Partition function of an Ising antiferromagnet on the complete bipartite graph K(4,5)

Spins σ = ±1 on sites a to i have H = −ΣJσσ′ over 20 bonds.
J = −1: ae, af, ag, ah, be, bg, ce, cf, ch, ci, de, df, dg, dh
J = −2: ai, bf, bh, bi, cg, di
Bound ln Z at kT = 3.

Bounds are rounded outwards (lower ones down, upper ones up), and the gaps between them come from the printed numbers.

As a trial state, keep only the tree ai, bf, bh, bi, cg, ci, de, di. Correlations multiply along it, with t₁ = tanh(1/3) = 0.3215 and t₂ = tanh(2/3) = 0.5828, so the other bonds' J⟨σσ⟩ are: ae via id, t₁t₂²; af via ib, t₂³; ag via ic, t₁t₂²; ah via ib, t₂³; be via id, t₁t₂²; bg via ic, t₁t₂²; ce via id, t₁²t₂; cf via ib, t₁t₂²; ch via ib, t₁t₂²; df via ib, t₂³; dg via ic, t₁t₂²; dh via ib, t₂³. Gibbs–Bogoliubov adds (t₁²t₂ + 7t₁t₂² + 4t₂³)/T to 9 ln 2 + 6 ln cosh(2/3) + 2 ln cosh(1/3), so ln Z ≥ 8.131. Retuning the tree's correlations gives 9.578, with ci moving most, to −0.97.

If a random tree contains each bond with probability ρ, then H is the mean of tree models with couplings J/ρ, and convexity bounds ln Z from above. With the three trees
ah, be, bf, cf, cg, ch, ci, dh
af, ag, ai, bf, bh, ce, de, di
ae, ai, bg, bh, bi, cg, df, dg
equally likely, ln Z ≤ 9 ln 2 + (22/3) ln cosh(1) + (2/3) ln cosh(2) ≤ 10.303. Weighting all spanning trees by Π|J| makes ρ = |J| times the effective resistance: it runs from about 0.31 on ci to about 0.56 on cg. The unrounded values give 10.267.

Any n sites can hold Σρ ≤ n − 1, and within that limit the best ρ evens out |J|/ρ. The densest part is the whole graph, with Σ|J| = 26 for eight tree bonds. So ln Z ≤ 9 ln 2 + 8 ln cosh(13/12) ≤ 10.228, whatever the signs.

Splitting Z by the relative signs of some spins merges them into one, which feels the sum of their fields. Each line bounds one branch's ln Z with its own best ρ, after any constant ΣJσσ′/T among the merged spins.
a = b: field −2e − 3f − 2g − 3h − 4i; 8 ln 2 + ln cosh(4/3) + 6 ln cosh(11/9) ≤ 9.9263
a = −b: field f + h; 8 ln 2 + 7 ln cosh(2/3) ≤ 6.9976
a = b = c: field −3e − 4f − 4g − 4h − 5i; 7 ln 2 + ln cosh(5/3) + 4 ln cosh(17/12) + ln cosh(4/3) ≤ 9.6907
a = b = −c: field −e − 2f − 2h − 3i; 7 ln 2 + ln cosh(1) + 3 ln cosh(8/9) + ln cosh(2/3) + ln cosh(1/3) ≤ 6.6036
a = −b = c: field −e − 2g − i; 7 ln 2 + 4 ln cosh(2/3) + 2 ln cosh(1/3) ≤ 5.7911
a = −b = −c: field e + 2f + 2g + 2h + i; 7 ln 2 + 5 ln cosh(4/5) + ln cosh(2/3) ≤ 6.5133
a = b = c = d: field −4e − 5f − 5g − 5h − 7i; 6 ln 2 + ln cosh(7/3) + 3 ln cosh(5/3) + ln cosh(4/3) ≤ 9.542
a = b = c = −d: field −2e − 3f − 3g − 3h − 3i; 6 ln 2 + 4 ln cosh(1) + ln cosh(2/3) ≤ 6.102
a = b = −c = d: field −2e − 3f − g − 3h − 5i; 6 ln 2 + ln cosh(5/3) + 2 ln cosh(1) + ln cosh(2/3) + ln cosh(1/3) ≤ 6.298
a = b = −c = −d: field −f + g − h − i; 6 ln 2 + 4 ln cosh(1/3) ≤ 4.378
a = −b = c = d: field −2e − f − 3g − h − 3i; 6 ln 2 + 2 ln cosh(1) + ln cosh(2/3) + 2 ln cosh(1/3) ≤ 5.344
a = −b = c = −d: field f − g + h + i; 6 ln 2 + 4 ln cosh(1/3) ≤ 4.378
a = −b = −c = d: field f + g + h − i; 6 ln 2 + 4 ln cosh(1/3) ≤ 4.378
a = −b = −c = −d: field 2e + 3f + 3g + 3h + 3i; 6 ln 2 + 4 ln cosh(1) + ln cosh(2/3) ≤ 6.102
The table sums Z over the branches, giving each its own retuned tree for the lower bound. The spins are picked greedily for the upper bound, in an untimed search. Gaps are relative to ln Z − 9 ln 2, which by enumeration is 3.430.
spins merged | ln Z ≥ | ln Z ≤ | gap | time
ab | 9.632 | 9.979 | 10% | 0.07 s
abc | 9.654 | 9.793 | 4.1% | 0.1 s
abcd | 9.668 | 9.669 | 0.029% | 0.02 s

Of 60 rings of 4 bonds, none is frustrated. Enumeration gives the levels −26 (×2), −18 (×2), −16 (×6), −14 (×6), … and ln Z = 9.668. Bethe's choice ρ = 1 gives 8.247, which the bounds already show to be too low. At other temperatures, without branching, ln Z is bounded as follows.
T | tree ≥ | exact | reweighted ≤
12 | 6.33 | 6.38 | 6.53
6 | 6.66 | 6.89 | 7.36
3/2 | 18.03 | 18.04 | 18.14
3/4 | 35.35 | 35.36 | 35.37